A sum of squares for five Pauli strings on two qubits

Each site has a spin ½ with Pauli matrices X, Y, Z, and a string is a product of these. Enclose the lowest eigenvalue E₀ of
  (a) H = −X₁X₂ + Z₁X₂ + 2X₁Z₂ + 4Z₁Z₂ + 3X₁Y₂
  (b) H = −2X₁X₂ − 3Z₁X₂ − X₁Z₂ − 2Z₁Z₂ + 3X₁Y₂
  (c) H = X₁X₂ − Z₁X₂ − X₁Z₂ + Z₁Z₂ + X₁Y₂

Bounds are rounded outwards (lower ones down, upper ones up). Unless stated otherwise, percentages come from the rounded numbers as printed.

(a) Giving each term its own lowest eigenvalue, E₀ ≥ −11. The aim is to write the energy as a constant plus squares A†A, whose means cannot be negative. In A†A, two strings with real coefficients leave a cross term only if they commute, and a relative factor i reverses that. Take
  A₁ = 2 + 6X₁Z₂ − 5iX₂ − 2iY₂
    A₁†A₁ = 69 + 24X₁Z₂ + 60X₁Y₂ − 24X₁X₂
  A₂ = 12X₁X₂ − 3X₁Z₂ − 2iY₂ − 10Y₁Y₂
    A₂†A₂ = 257 + 48X₁Z₂ + 240Z₁Z₂ + 12X₁X₂ + 60Z₁X₂
Let W = 3A₁†A₁ + A₂†A₂, and compare it with the energy term by term:
operator | coefficient in W | in 60H
X₁X₂ | 3·(−24) + 12 = −60 | −60
Z₁X₂ | 60 | 60
X₁Z₂ | 3·24 + 48 = 120 | 120
Z₁Z₂ | 240 | 240
X₁Y₂ | 3·60 = 180 | 180
1 | 3·69 + 257 = 464 | 0
So 60H = W − 464. As ⟨W⟩ ≥ 0, E₀ ≥ −116/15 ≥ −7.7334.

For an upper bound, take the state (unnormalized, with Z = 1 on ↑):
  (1 − i)|↑↑⟩ + (−3 + 6i)|↑↓⟩ − 7|↓↑⟩ + (−1 + i)|↓↓⟩ on sites 1 and 2, with ⟨X₁X₂⟩ = 19/49, ⟨X₁Y₂⟩ = −6/7, ⟨X₁Z₂⟩ = ⟨Z₁X₂⟩ = −16/49, ⟨Z₁Z₂⟩ = −45/49
This gives ⟨H⟩ = −19/49 − 16/49 + 2·(−16/49) + 4·(−45/49) + 3·(−6/7) = −373/49 ≤ −7.6122.

Hence −7.7334 ≤ E₀ ≤ −7.6122, a gap of 1.6% of the trial energy's depth below the spectrum's mean (at 0). Numerically (uncertified) E₀ ≈ −7.6482, so the lower bound has 70% of the slack. Of the unrounded lower bound's slack in the ground state, in shares rounded to add up, the squares in turn hold 6%, 94%.

(b) Term by term, E₀ ≥ −11. Take
  A₁ = X₁ − 10Z₂ + 9iX₁X₂ + 3iX₁Y₂
    A₁†A₁ = 191 − 20X₁Z₂ + 180X₁Y₂ − 60X₁X₂
  A₂ = 3Y₂ − 2iZ₁X₂ + 3iZ₁Z₂ + iY₁Y₂
    A₂†A₂ = 23 − 12Z₁Z₂ − 18Z₁X₂ − 4X₁Z₂ − 6X₁X₂
Let W = A₁†A₁ + 10A₂†A₂:
operator | in W | in 60H
X₁X₂ | −60 + 10·(−6) = −120 | −120
Z₁X₂ | 10·(−18) = −180 | −180
X₁Z₂ | −20 + 10·(−4) = −60 | −60
Z₁Z₂ | 10·(−12) = −120 | −120
X₁Y₂ | 180 | 180
1 | 191 + 10·23 = 421 | 0
So 60H = W − 421. Thus E₀ ≥ −421/60 ≥ −7.0167.

For an upper bound, take the state:
  4|↑↑⟩ + (2 + i)|↑↓⟩ + 2i|↓↑⟩ + (1 − 4i)|↓↓⟩ on sites 1 and 2, with ⟨X₁X₂⟩ = 2/7, ⟨X₁Y₂⟩ = −20/21, ⟨X₁Z₂⟩ = 2/21, ⟨Z₁X₂⟩ = 16/21, ⟨Z₁Z₂⟩ = 4/7
This gives ⟨H⟩ = −2·(2/7) − 3·(16/21) − 2/21 − 2·(4/7) + 3·(−20/21) = −146/21 ≤ −6.9523.

Hence −7.0167 ≤ E₀ ≤ −6.9523, a gap of 0.93% of the trial energy's depth below the spectrum's mean (at 0). Numerically E₀ ≈ −6.9804, so the lower bound has 56% of the slack. The squares hold 10%, 90%.

(c) Term by term, E₀ ≥ −5. Take
  A₁ = 4Z₁ + 5Z₂ − 3iY₁Z₂ − 4iZ₁Y₂
    A₁†A₁ = 66 + 40Z₁Z₂ − 24X₁Z₂ − 40Z₁X₂ + 24X₁X₂
  A₂ = 2Z₁ + 5iZ₁X₂ − 6iY₁Z₂ − 2iZ₁Y₂
    A₂†A₂ = 69 − 24X₁Z₂ + 60X₁Y₂ + 24X₁X₂
Let W = 3A₁†A₁ + 2A₂†A₂:
operator | in W | in 120H
X₁X₂ | 3·24 + 2·24 = 120 | 120
Z₁X₂ | 3·(−40) = −120 | −120
X₁Z₂ | 3·(−24) + 2·(−24) = −120 | −120
Z₁Z₂ | 3·40 = 120 | 120
X₁Y₂ | 2·60 = 120 | 120
1 | 3·66 + 2·69 = 336 | 0
So 120H = W − 336. Thus E₀ ≥ −14/5 = −2.8.

For an upper bound, start from the state with Z₁Z₂ = X₁Y₂ = −1. With c = cos θ and s = sin θ, U = exp(iθG/2) has U†PU = cP + i·sPG if P anticommutes with G. Apply U in turn for
  G = Y₂, c₁ = 21/29, s₁ = 20/29
  G = Y₁, c₂ = 15/17, s₂ = 8/17
Only products of the fixed strings have nonzero means in the starting state, so ⟨X₁X₂⟩ = −s₁s₂ = −160/493, ⟨Z₁X₂⟩ = s₁c₂ = 300/493, ⟨X₁Z₂⟩ = c₁s₂ = 168/493, ⟨Z₁Z₂⟩ = −c₁c₂ = −315/493, ⟨X₁Y₂⟩ = −c₂ = −15/17. This gives ⟨H⟩ = −160/493 − 300/493 − 168/493 − 315/493 − 15/17 = −1378/493 ≤ −2.7951.

Hence −2.8 ≤ E₀ ≤ −2.7951, a gap of 0.18% of the trial energy's depth below the spectrum's mean (at 0). Numerically E₀ ≈ −2.79793, so the upper bound has 58% of the slack. The squares hold 41%, 59%.